Electron capture from hydrogen (n = 1) into Ar¹⁷⁺ (n = 11)

An electron in ℝ³ has H = −½Δ − 18/r_A − 1/r_B in atomic units, with A and B fixed R apart. In ξ = (r_A+r_B)/R and η = (r_B−r_A)/R, the level 11nσ of ArH¹⁸⁺ has axial angular momentum m = 0, no node in ξ and 10 nodes in η, and 12oσ has one more in η (the names are those of the united atom). How close do their energies E come for 15 ≤ R ≤ 24?

Bounds are rounded outwards (lower ones down, upper ones up). Percentages and the tables' bounds on the gap come from the printed numbers.

A's n = 11 parabolic state with n₁ = 0, n₂ = 10 has E ≈ −162/121 − 1/R − 55/(6R²) − 2420/(27R³), and B's n = 1 state with n₂ = 0 has E ≈ −1/2 − 18/R. To order 1/R these uncertified curves meet at 17/(203/242) = 20.3, and with all their terms at 19.4. Their combinations have 10 + 0 = 10 or 11 nodes in η.

With E = −2p²/R², 2r_Ar_B(H−E) is the sum of X = −∂(ξ²−1)∂ + p²(ξ²−1) − 19Rξ on ξ > 1 and Y = −∂(1−η²)∂ + p²(1−η²) − 17Rη on |η| < 1. Both levels use X's lowest eigenvalue α, with Y's eleventh or twelfth β. Those never coincide, so 11nσ and 12oσ can't cross. As α + β grows with p and vanishes at a level, the level is above a trial energy exactly when α + β > 0 there. On Laguerre and Legendre series, X and Y are diagonal plus a sum of squares. Dropping the squares beyond a cut gives exact floors under α and β, and zeroing the coefficients beyond it gives ceilings.
At R = 19.22 and p = 16.33, 11nσ has α ≤ −344.9 and β ≤ 344.6, so α + β ≤ −0.3, and 12oσ has α ≥ −345.0 and β ≥ 345.3, so α + β ≥ 0.3. In Y, 266.7(1−η²) − 326.7η crests at η = −0.61 with the value 366.7, 22.2 above 11nσ's β ≈ 344.5, so the electron has to tunnel from B to A.

At 19.22, cuts at N Laguerre and L Legendre terms give:
N | L | 11nσ | 12oσ | apart by at least | time
3 | 21 | [−3.24, −1.44] | [−3.14, −1.26] | overlap | 20 ms
3 | 24 | [−2.12, −1.44] | [−1.73, −1.37] | overlap | 10 ms
3 | 27 | [−1.477, −1.444] | [−1.451, −1.431] | overlap | 20 ms
3 | 30 | [−1.4542, −1.4481] | [−1.4444, −1.4381] | 0.0037 | 20 ms
4 | 30 | [−1.44903, −1.44821] | [−1.43889, −1.43821] | 0.00932 | 20 ms
4 | 33 | [−1.44842, −1.44836] | [−1.43842, −1.43834] | 0.00994 | 20 ms

From 15 to 24 the two trade places. The last column has each one's probability (uncertified) of being on B's side of the crest in Y's potential.
R | 11nσ | 12oσ | gap ≤ | on B
15 | [−1.71, −1.70] | [−1.51, −1.50] | 0.21 | 0.83, 0.11
18.5 | [−1.482, −1.481] | [−1.452, −1.451] | 0.031 | 0.91, 0.08
19 | [−1.457, −1.456] | [−1.444, −1.443] | 0.014 | 0.74, 0.25
19.22 | [−1.44837, −1.44836] | [−1.43836, −1.43835] | 0.0101 | 0.41, 0.58
19.5 | [−1.443, −1.442] | [−1.428, −1.427] | 0.016 | 0.08, 0.91
20 | [−1.436, −1.435] | [−1.405, −1.404] | 0.032 | 0.01, 0.98
24 | [−1.41, −1.40] | [−1.26, −1.25] | 0.16 | <0.01, >0.99

A table says nothing between its rows, but the product RE falls as R grows, by the virial theorem. So on a stretch [x, y] the gap is at least (y × 12oσ's floor at y − x × 11nσ's ceiling at x)/y. For instance,
on [21.8, 24], (21.8×1.42 − 24×1.26)/24 ≥ 0.0298;
on [20.7, 21.8], (20.7×1.429 − 21.8×1.33)/21.8 ≥ 0.0268;
on [20.05, 20.7], (20.05×1.435 − 20.7×1.375)/20.7 ≥ 0.0149;
on [19.233, 19.304], (19.233×1.4479 − 19.304×1.4356)/19.304 ≥ 0.00697;
on [19.163, 19.233], (19.163×1.4502 − 19.233×1.438)/19.233 ≥ 0.00692;
on [19.078, 19.163], (19.078×1.4535 − 19.163×1.44)/19.163 ≥ 0.00705;
on [15.2, 17.34], (15.2×1.694 − 17.34×1.469)/17.34 ≥ 0.0159;
on [15, 15.2], (15×1.7 − 15.2×1.51)/15.2 ≥ 0.167.
16 stretches prove a gap of at least 0.00600, 29 stretches (0.6 s) prove 0.00920, and 58 stretches (1.8 s) prove 0.00985. So the least gap is in [0.00985, 0.0101], which fixes it to 2.5%; its top end is 2.0% of hydrogen's n = 1 binding energy.

The slopes of the two series differ by 17/R² − 18.3/R³ − 269/R⁴ = 0.0416 at R = 19.2. With that, Landau–Zener theory (no bound) gives even odds of capture in one passage at the radial speed π(0.0101)²/(2 ln 2 × 0.0416) = 0.0056.